Magnetization steps of spins 1/2 on a 10-site fragment of the kagome lattice

All 10 sites have spin s = 1/2. H = Σ J Sᵢ·Sⱼ over 13 bonds:
J = 1 on 1–2, 1–3, 2–3, 3–5, 3–6, 4–5, 4–7, 5–6, 5–7, 6–8, 8–9, 8–10, 9–10
Bound the lowest energy E(S) of each total spin. With M the total Sᶻ, which M are provably the ground state's in H − hM?

Bounds on E(S) are rounded outwards (lower ones down, upper ones up), and the largest ε is rounded up. Gaps, steps and percentages come from the printed numbers.

The polarized state has E(5) = 13×0.25 = 3.25. A magnon Σ uᵢS⁻ᵢ lowers this by ε if εuᵢ = Σⱼ J sⱼ(uᵢ − uⱼ). Here Σⱼ J sⱼ is 1 on {1,2,4,7,9,10}, 2 on {3,5} and 1.5 on {6,8}, which leads to ε(ε − 1)(ε − 3/2)³(ε − 5/2)(ε² − 2ε + 1/4)(ε² − 3ε + 3/4) = 0. The largest ε is the top root of ε² − 3ε + 3/4, just under 2.7248. Magnons are bosons whose hard cores and SᶻSᶻ repulsion (J > 0) only raise the energy, so E(5 − k) ≥ 3.25 − 2.7248k, and ε is the saturation field.

For S = 2, split H − 1.2M into solvable pieces, whose minima add up to a lower bound. S(A) sums the spins on the sites A, and a ⊗ b → c gives the sizes of two spins and of their sum. M′ is a piece's own M:
  0.6 S₉·S₁₀ − 0.6M′ is least at 1/2 ⊗ 1/2 → 0: 0.6×(−0.75) − 0.6×0 = −0.45
  0.4 S₈·S(6,9) − 0.6M′ is least at 1/2 ⊗ 1 → 1/2: 0.4×(−1) − 0.6×(1/2) = −0.7; likewise S₈·S(6,10)
  0.2 S₈·S(6,9,10) is least at 1/2 ⊗ 3/2 → 1: 0.2×(−1.25) = −0.25
  0.5 S(1,2,3)² − 1.2M′ is least at spin 1/2: 0.5×0.75 − 1.2×(1/2) = −0.225; likewise S(4,5,7)²
  0.5 S(3,5,6)² is least at spin 1/2: 0.5×0.75 = 0.375
  0.2 S(8,9,10)² is least at spin 1/2: 0.2×0.75 = 0.15
Bonds in several pieces get their full J: 2×0.4 + 0.2 = 1 on 6–8, 8–9; 0.6 + 0.4 = 1 on 9–10 (and bonds equivalent by symmetry). The pieces' fields total 1.2 on 1…5, 7; 2×0.6 = 1.2 on 6, 8, 9, 10. Subtract the squares' s(s+1) terms, 3.825. The sum is −0.45 − 2×0.7 − 0.25 − 2×0.225 + 0.375 + 0.15 − 3.825 = −5.85, so at M = S, E(S) ≥ −5.85 + 1.2S.

A moment bound minimizes ⟨H⟩ requiring only ⟨O†O⟩ ≥ 0 for spin polynomials O of a given degree (at degree 3, scalars and vectors on connected sites), and that S² acts as S(S+1) in the moments used. From degree 2 it also uses two facts about a sector's lowest state: ⟨[H, Sᵢ·Sⱼ×Sₖ]⟩ = 0, and ⟨[O, [H, O]]⟩ ≥ 0 for O = Σ c Sᵢ·Sⱼ. At S = 2 the sizes are 15 (<0.1 s), 124 (0.1 s) and 180 (0.2 s) moments. Certified bounds on E(S), with the pieces retuned for each S:
S | multiplets | magnons ≥ | pieces ≥ | degree 1 ≥ | degree 2 ≥ | degree 3 ≥ | trial ≤
4 | 9 | 0.525 | 0.250 | −2.892 | 0.525 | 0.525 | 0.526
3 | 35 | −2.200 | −1.950 | −4.126 | −1.507 | −1.489 | −1.488
2 | 75 | −4.925 | −3.450 | −4.833 | −2.887 | −2.840 | −2.832
1 | 90 | −7.650 | −3.750 | −5.200 | −3.422 | −3.379 | −3.378
0 | 42 | −10.374 | −3.750 | −5.126 | −3.751 | −3.751 | −3.749

Relative to the spectrum's width, about 3.25 + 3.749 = 6.999, the worst gaps to the trial energies are 95% for magnons (at S = 0), 8.8% for pieces (at S = 2), 49% for degree 1 (at S = 4), 0.79% for degree 2 (at S = 2) and 0.11% for degree 3 (at S = 2).

M = S is lowest wherever its trial energy − hS is below the lower bound − hS′ of every other spin S′. That proves these steps below saturation:
  M = 0 between h = 0 and −3.379 + 3.749 = 0.37
  M = 1 between h = −3.378 + 3.75 = 0.372 and −2.84 + 3.378 = 0.538
  M = 2 between h = −2.832 + 3.379 = 0.547 and −1.489 + 2.832 = 1.343
  M = 3 between h = −1.488 + 2.84 = 1.352 and 0.525 + 1.488 = 2.013
  M = 4 between h = 0.526 + 1.489 = 2.015 and 3.25 − 0.526 = 2.724
The widest of these, at 2/5 of the full M, spans 29% of the saturation field.